Density-matrix bounds for sulfine (H₂CSO) as the C–S bond stretches, (6e, 5o)

The model geometry is planar Cs, with these bond lengths in Å: C–S 1.62; S–O 1.49; C–H1 1.09; C–H2 1.09. Angles: O–S–C 115°, H1–C–S 117°, H2–C–S 123°. Dihedral: H1–C–S–O 180°. From there C–S is set to r = 1.4, 1.62, 1.9, 2.3, 2.8, 3.2 and 4.1 Å, the pieces moving rigidly. At each point H is the Coulomb Hamiltonian of 6 electrons in the 5 natural orbitals of a ¹A′ CASSCF/cc-pVDZ solution, with 13 inner orbitals (12 a′, 1 a″) kept full. This finite model is defined by its integrals in double precision, and its lower bounds say nothing about the continuum.

Orbitals at 1.62 Å (Cs labels; main atomic weights):
1 (a″): π(S–O); O 2p 60%, S 3p 37%
2 (a′): σ(C–S); S 3p 40%, C 2p 36%
3 (a″): mixed π; C 2p 52%, S 3p 23%
4 (a″): π*(C–S, S–O); C 2p 46%, S 3p 39%
5 (a′): σ*(C–S); S 3p 35%, C 2p 25%, C 2s 17%

E(r) is H's lowest singlet eigenvalue, in millihartree (mEh) from −511.331 hartree. The correlation energy will mean its depth below the restricted Hartree–Fock solution of H that is reached from Φ, the closed-shell determinant of these orbitals with most weight in that state. How do the lower bounds hold up along this path, and do MP2 or coupled cluster fall below them?

Energy bounds are rounded outwards (lower ones down, upper ones up), and MP2, CCSD and CCSD(T) energies towards E. The bounds' gaps, and the percentages that follow, come from the printed numbers, and are rounded up where marked ≤.

⟨H⟩ is linear in the one- and two-electron density matrices (the moments), so its minimum under conditions that every state obeys is a lower bound, here certified in interval arithmetic. The minimizing moments are called the optimum. With annihilators a, occupations n = a†a and their total N, ⟨B†B⟩ ≥ 0 for any linear combination B of monomials aa (D), a†a† (Q) or a†a (G). For aaa (T1) or a†aa (T2), the three-electron terms cancel in ⟨B†B + BB†⟩ ≥ 0. The moments are spin-invariant, and obey the sum rules ⟨X(N − 6)⟩ = ⟨XS_z⟩ = 0 for X = 1 or a†a.

Full CI gives the trial state Ψ (¹A′), which is numerically exact, so the gaps below are the lower bounds' own slack.
r | natural occupations | weight of Φ | correlation energy | E ≤
1.4 Å | 2.00 1.99 1.95 0.05 0.01 | 0.97 | 42.7 | 3.240
1.62 Å | 1.99 1.98 1.90 0.10 0.02 | 0.94 | 60.1 | −60.554
1.9 Å | 1.99 1.95 1.80 0.21 0.05 | 0.88 | 89.8 | −34.723
2.3 Å | 2.00 1.85 1.56 0.45 0.15 | 0.72 | 133 | 26.837
2.8 Å | 2.00 1.54 1.22 0.78 0.46 | 0.45 | 117 | 65.685
3.2 Å | 2.00 1.31 1.09 0.91 0.69 | 0.31 | 109 | 73.896
4.1 Å | 2.00 1.08 1.01 0.99 0.92 | 0.21 | 110 | 77.216

Lower bounds, with each gap as a share of the correlation energy:
r | DQ | DQG | DQG+T1 | DQG+T1+T2
1.4 Å | −70.1 (172%) | 2.269 (2.3%) | 2.877 (0.85%) | 3.224 (0.037%)
1.62 Å | −173.3 (188%) | −62.344 (3.0%) | −61.324 (1.3%) | −60.634 (0.13%)
1.9 Å | −226.3 (213%) | −38.49 (4.2%) | −36.401 (1.9%) | −35.042 (0.36%)
2.3 Å | −301 (246%) | 20.86 (4.5%) | 24.58 (1.7%) | 26.184 (0.49%)
2.8 Å | −396 (395%) | 62.00 (3.1%) | 64.806 (0.75%) | 65.434 (0.21%)
3.2 Å | −449 (480%) | 72.022 (1.7%) | 73.643 (0.23%) | 73.854 (0.039%)
4.1 Å | −518 (541%) | 77.070 (0.13%) | 77.206 (0.0091%) | 77.215 (≤ 0.00091%)
mean seconds | 0.05 | 0.1 | 0.2 | 0.5

Next is the DQG optimum, uncertified. An eigenvalue is the least value of a condition's mean square over B with coefficients of norm 1 (– if above −10⁻⁵).
r | DQG gap | largest difference from Ψ's occupations | T1 eigenvalue | T2 eigenvalue | gap closed by T1
1.4 Å | 0.971 | 0.0022 | −0.0020 | −0.0033 | 63%
1.62 Å | 1.790 | 0.0059 | −0.0033 | −0.0059 | 57%
1.9 Å | 3.767 | 0.011 | −0.0069 | −0.013 | 55%
2.3 Å | 5.977 | 0.051 | −0.020 | −0.034 | 62%
2.8 Å | 3.685 | 0.024 | −0.044 | −0.073 | 76%
3.2 Å | 1.874 | 0.045 | −0.064 | −0.11 | 86%
4.1 Å | 0.146 | 0.018 | −0.075 | −0.13 | 93%

At 1.62 Å, Ψ has the leading weights |22200⟩ 0.938, |22020⟩ 0.041, |21111⟩ 0.012 (digits are occupations of that point's natural orbitals, in order). The DQG optimum violates T2, for example on orbitals 2 [σ(C–S)], 3 [mixed π] and 5 [σ*(C–S)]. Take B₁ = a†₃↓a₃↑a₂↑ and B₂ = a†₅↓a₅↑a₂↑ (braces are anticommutators).
rounded mean of | Ψ | DQG
{B₁†, B₁} = n₂↑n₃↑(1−n₃↓) + (1−n₂↑)(1−n₃↑)n₃↓ = n₃↓ + n₂↑n₃↑ − n₂↑n₃↓ − n₃↑n₃↓ | 0.0031 | 0.0013
{B₂†, B₂} = n₂↑n₅↑(1−n₅↓) + (1−n₂↑)(1−n₅↑)n₅↓ | 0.0011 | 0.0006
{B₁†, B₂} = [n₂↑ + (1−n₂↑)]a†₃↑a†₅↓a₅↑a₃↓ = a†₃↑a†₅↓a₅↑a₃↓ | 0.0018 | 0.0025
In the last column the cross term's size exceeds the Cauchy–Schwarz limit √(0.0013×0.0006) = 0.0009. For B = B₁ − B₂, ⟨B†B + BB†⟩ = 0.0013 + 0.0006 − 2×0.0025 = −0.0031, against 0.0006 in Ψ. Alone, this 2×2 block gives E ≥ −62.235, closing 6.1% of the gap.

That optimum also violates T1, for example on orbitals 2 [σ(C–S)], 3 [mixed π] and 5 [σ*(C–S)]. Take B₁ = a₅↓a₃↑a₂↑ and B₂ = a₅↑a₃↓a₂↑.
rounded mean of | Ψ | DQG
{B₁†, B₁} = n₂↑n₃↑n₅↓ + (1−n₂↑)(1−n₃↑)(1−n₅↓) = 1 − n₂↑ − n₃↑ − n₅↓ + n₂↑n₃↑ + n₂↑n₅↓ + n₃↑n₅↓ | 0.0033 | 0.0026
{B₂†, B₂} = n₂↑n₃↓n₅↑ + (1−n₂↑)(1−n₃↓)(1−n₅↑) | 0.0012 | −0.0002
{B₁†, B₂} = [n₂↑ + (1−n₂↑)]a†₃↑a†₅↓a₅↑a₃↓ = a†₃↑a†₅↓a₅↑a₃↓ | 0.0018 | 0.0025
The last column's −0.0002 for B₂ is already impossible, and the cross term makes it worse. For B = B₁ − B₂, ⟨B†B + BB†⟩ = 0.0026 − 0.0002 − 2×0.0025 = −0.0026, against 0.0009 in Ψ. Alone, this 2×2 block gives E ≥ −62.307, closing 2.1% of the gap.

At 2.3 Å, where the DQG gap is largest in mEh, Ψ has the leading weights |22200⟩ 0.723, |22020⟩ 0.179, |21111⟩ 0.043. The DQG optimum violates T2, for example on orbitals 2 [σ(C–S)], 3 [mixed π], 4 [π*(C–S, S–O)] and 5 [σ*(C–S)]. Take B₁ = a†₅↓a₄↑a₃↑ and B₂ = a†₃↓a₃↑a₂↑.
rounded mean of | Ψ | DQG
{B₁†, B₁} = n₃↑n₄↑(1−n₅↓) + (1−n₃↑)(1−n₄↑)n₅↓ = n₅↓ + n₃↑n₄↑ − n₃↑n₅↓ − n₄↑n₅↓ | 0.003 | 0.001
{B₂†, B₂} = n₂↑n₃↑(1−n₃↓) + (1−n₂↑)(1−n₃↑)n₃↓ | 0.001 | −0.002
{B₁†, B₂} = −[n₃↑ + (1−n₃↑)]a†₃↓a†₄↑a₅↓a₂↑ = −a†₃↓a†₄↑a₅↓a₂↑ | −0.001 | −0.010
The last column's −0.002 for B₂ is already impossible, and the cross term makes it worse. For B = B₁ + B₂, ⟨B†B + BB†⟩ = 0.001 − 0.002 − 2×0.010 = −0.021, against 0.002 in Ψ. Alone, this 2×2 block gives E ≥ 22.11, closing 21% of the gap.

That optimum also violates T1, for example on orbitals 2 [σ(C–S)], 3 [mixed π], 4 [π*(C–S, S–O)] and 5 [σ*(C–S)]. Take B₁ = a₅↑a₂↓a₂↑ and B₂ = a₄↓a₃↑a₂↑.
rounded mean of | Ψ | DQG
{B₁†, B₁} = n₂↑n₂↓n₅↑ + (1−n₂↑)(1−n₂↓)(1−n₅↑) = 1 − n₂↑ − n₂↓ − n₅↑ + n₂↑n₂↓ + n₂↑n₅↑ + n₂↓n₅↑ | 0.001 | 0.000
{B₂†, B₂} = n₂↑n₃↑n₄↓ + (1−n₂↑)(1−n₃↑)(1−n₄↓) | 0.002 | −0.002
{B₁†, B₂} = [n₂↑ + (1−n₂↑)]a†₂↓a†₅↑a₄↓a₃↑ = a†₂↓a†₅↑a₄↓a₃↑ | 0.001 | 0.010
The last column's −0.002 for B₂ is already impossible, and the cross term makes it worse. For B = B₁ − B₂, ⟨B†B + BB†⟩ = 0.000 − 0.002 − 2×0.010 = −0.022, against 0.001 in Ψ. Alone, this 2×2 block gives E ≥ 22.06, closing 20% of the gap.

At 4.1 Å, Ψ has the leading weights |21111⟩ 0.247, |22200⟩ 0.213, |22020⟩ 0.204. The DQG optimum violates T1, for example on orbitals 2 [σ(C–S)], 3 [mixed π], 4 [π*(C–S, S–O)] and 5 [σ*(C–S)]. Take B₁ = a₄↓a₄↑a₂↑ and B₂ = a₅↓a₄↑a₃↑.
rounded mean of | Ψ | DQG
{B₁†, B₁} = n₂↑n₄↑n₄↓ + (1−n₂↑)(1−n₄↑)(1−n₄↓) = 1 − n₂↑ − n₄↑ − n₄↓ + n₂↑n₄↑ + n₂↑n₄↓ + n₄↑n₄↓ | 0.375 | 0.498
{B₂†, B₂} = n₃↑n₄↑n₅↓ + (1−n₃↑)(1−n₄↑)(1−n₅↓) | 0.164 | 0.002
{B₁†, B₂} = [n₄↑ + (1−n₄↑)]a†₂↑a†₄↓a₅↓a₃↑ = a†₂↑a†₄↓a₅↓a₃↑ | −0.248 | −0.167
For B = B₁ + 2B₂, the last column gives ⟨B†B + BB†⟩ = 0.498 + 4×0.002 − 4×0.167 = −0.162, against 0.039 in Ψ. Alone, this 2×2 block, the better of two tried, gives E ≥ 77.134, closing 44% of the gap.

MP2, CCSD (iterated from the CISD amplitudes) and CCSD(T) are floating-point values for the same H, on the restricted Hartree–Fock solution that Φ relaxes to. A value below a lower bound is marked with the first rung that shows it. A – means that the method was not run, the reference being too poor, or did not converge. Unmarked values lie above E.
r | HOMO–LUMO gap (hartree) | MP2 | CCSD | CCSD(T)
1.4 Å | 0.60 | 12.6 | 3.48 | 3.332
1.62 Å | 0.48 | −47.1 | −60.00 | −60.27
1.9 Å | 0.37 | −16.4 | −33.05 | −33.69
2.3 Å | 0.29 | 99.7 | 37.2 | 9.8 < DQG
2.8 Å | 0.34 | 177.1 | – | –
3.2 Å | 0.35 | 179.5 | – | –
4.1 Å | 0.34 | 184.6 | – | –
CCSD(T) is below this H's exact energy at 2.3 Å, by at least 26.184 − 9.8 = 16.384 mEh (12% of the correlation energy).

One point's lower bound and another's upper bound enclose E(4.1 Å) − E(1.62 Å), which the trial energies put at 137.77.
conditions | at least | at most | width over that
DQG | 77.070 − (−60.554) = 137.624 | 77.216 − (−62.344) = 139.56 | 1.4%
DQG+T1 | 77.206 − (−60.554) = 137.76 | 77.216 − (−61.324) = 138.54 | 0.57%
DQG+T1+T2 | 77.215 − (−60.554) = 137.769 | 77.216 − (−60.634) = 137.85 | 0.059%
DQG proves that 1.62 Å is the lowest of these points in this orbital space, whereas DQ cannot rule out 1.4 Å, 1.9 Å, 2.3 Å, 2.8 Å, 3.2 Å or 4.1 Å.